Four electrons on a ring with a barrier

Four electrons (ħ = m = 1) move in the continuum on a ring of circumference 12, with −6 ≤ x ≤ 6, in the potential v(x) = 2χ[−0.5, 0.5], where χ is 1 on its interval and 0 elsewhere. They have the softened Coulomb repulsion w(r) = 1/√(r² + 0.25) along the chord r = (12/π)|sin(πΔx/12)|. E is the lowest singlet without flux. What does a flux Φ of half a quantum do?

Bounds, including those on w and one-electron levels, are rounded outwards (lower ones down, upper ones up). Gaps come from the printed numbers.

The lowest one-electron levels are:
Φ | orbital | free wavenumber | energy to first order in v | certified at least
0 | 1 | 0 | 0 + 0.167 | 0.032
0 | 2, 3 | ±(1/6)π | 0.137 + 0.167 ± 0.159 | 0.142, 0.291
0 | 4, 5 | ±(1/3)π | 0.548 + 0.167 ± 0.138 | 0.570, 0.799
½ | 1, 2 | ±(1/12)π | 0.034 + 0.167 ± 0.165 | 0.035, 0.129
½ | 3, 4 | ±(1/4)π | 0.308 + 0.167 ± 0.150 | 0.320, 0.514
Dropping w gives E ≥ 2 × 0.032 + 2 × 0.142 = 0.348, and w ≥ w(12/π) ≥ 0.259 for each of six pairs raises that to 1.902.

A preliminary trial state gives E ≤ 3.1. Bazley's inequality w ≥ P[P(w + c)⁻¹P]⁻¹P − c holds for any projection P and shift c > 0. If P keeps the orbital products with energy under the cutoff 3.1 + 6c, all others stay at or above 3.1, and a finite matrix gives the bound. Projected singly, the pairs in the orbitals (1,1,2,2), even or odd under exchange, would trade means for harmonic means:
pair | number | ⟨w⟩ | 1/⟨1/(w + 0.02)⟩ − 0.02
(1,1) even | 1 | 0.680 | 0.468
(1,2) odd | 3 | 0.575 − 0.243 ≈ 0.332 | 0.310
(1,2) even | 1 | 0.575 + 0.243 ≈ 0.818 | 0.578
(2,2) even | 1 | 0.646 | 0.415
First order is about 0.348 + 0.680 + 3 × 0.332 + 0.818 + 0.646 ≈ 3.488. The cutoff 3.22 keeps 161 singlets and gives 3.058. The best trial state's main configurations in the first eight orbitals have these uncertified weights.
orbitals | energy | in that matrix's lowest state | in the best trial state
(1,1,2,2) | 2 × 0.032 + 2 × 0.142 = 0.348 | 0.6439 | 0.6182
(1,1,3,3) | 2 × 0.032 + 2 × 0.291 = 0.646 | 0.0648 | 0.0691
(1,2,3,4) | 0.032 + 0.142 + 0.291 + 0.570 = 1.035 | 0.0568 | 0.0612
(1,2,2,3) | 0.032 + 2 × 0.142 + 0.291 = 0.607 | 0.0583 | 0.0563
(1,1,2,4) | 2 × 0.032 + 0.142 + 0.570 = 0.776 | 0.0382 | 0.0383
(2,2,3,3) | 2 × 0.142 + 2 × 0.291 = 0.866 | 0.0269 | 0.0257
(1,2,2,5) | 0.032 + 2 × 0.142 + 0.799 = 1.115 | 0.0174 | 0.0180
all others | – | 0.0937 | 0.1132

Rayleigh–Ritz gives upper bounds, and gaps are relative to w's effect, 2.73.
c | cutoff | states | lower | upper | gap | time
0.02 | 3.22 | 161 | 3.058 | 3.087 | 1.1% | 60 ms
0.3 | 4.9 | 407 | 3.0711 | 3.0800 | 0.33% | 0.14 s
1 | 9.1 | 1571 | 3.0768 | 3.0786 | 0.066% | 1.6 s
So 3.0768 ≤ E ≤ 3.0786. The trial state has ⟨Σw⟩ ≈ 2.46 and largest natural occupations 1.742, 1.662, 0.363, 0.187.

The same method encloses the other states.
state | bound without w | main orbitals and weight | lower | upper | minus E
lowest triplet at Φ = 0 | 0.497 | (1,1,2,3), 72% | 3.1066 | 3.1098 | [0.0280, 0.0330]
lowest quintet at Φ = 0 | 1.035 | (1,2,3,4), 96% | 3.30353 | 3.30407 | [0.22493, 0.22727]
lowest singlet at Φ = ½ | 0.328 | (1,1,2,2), 66% | 3.0472 | 3.0490 | [−0.0314, −0.0278]
lowest triplet at Φ = ½ | 0.519 | (1,1,2,3), 69% | 3.1334 | 3.1366 | [0.0548, 0.0598]
lowest quintet at Φ = ½ | 0.998 | (1,2,3,4), 96% | 3.27198 | 3.27253 | [0.19338, 0.19573]
The flux lowers the ground state by between 0.0278 and 0.0314. The ground state is a singlet at both fluxes.

Other repulsions give:
w | ground state at Φ = 0 | at Φ = ½ | shift
0.1/√(r² + 0.25) | singlet [0.65782, 0.65851] | singlet [0.63578, 0.63651] | [−0.02273, −0.02131]
0.25/√(r² + 0.25) | singlet [1.0988, 1.1011] | singlet [1.0736, 1.0759] | [−0.0275, −0.0229]
0.5/√(r² + 0.25) | singlet [1.7924, 1.7968] | singlet [1.7642, 1.7684] | [−0.0326, −0.0240]
1.5/√(r² + 0.25) | singlet [4.2695, 4.2739] | singlet [4.2417, 4.2460] | [−0.0322, −0.0235]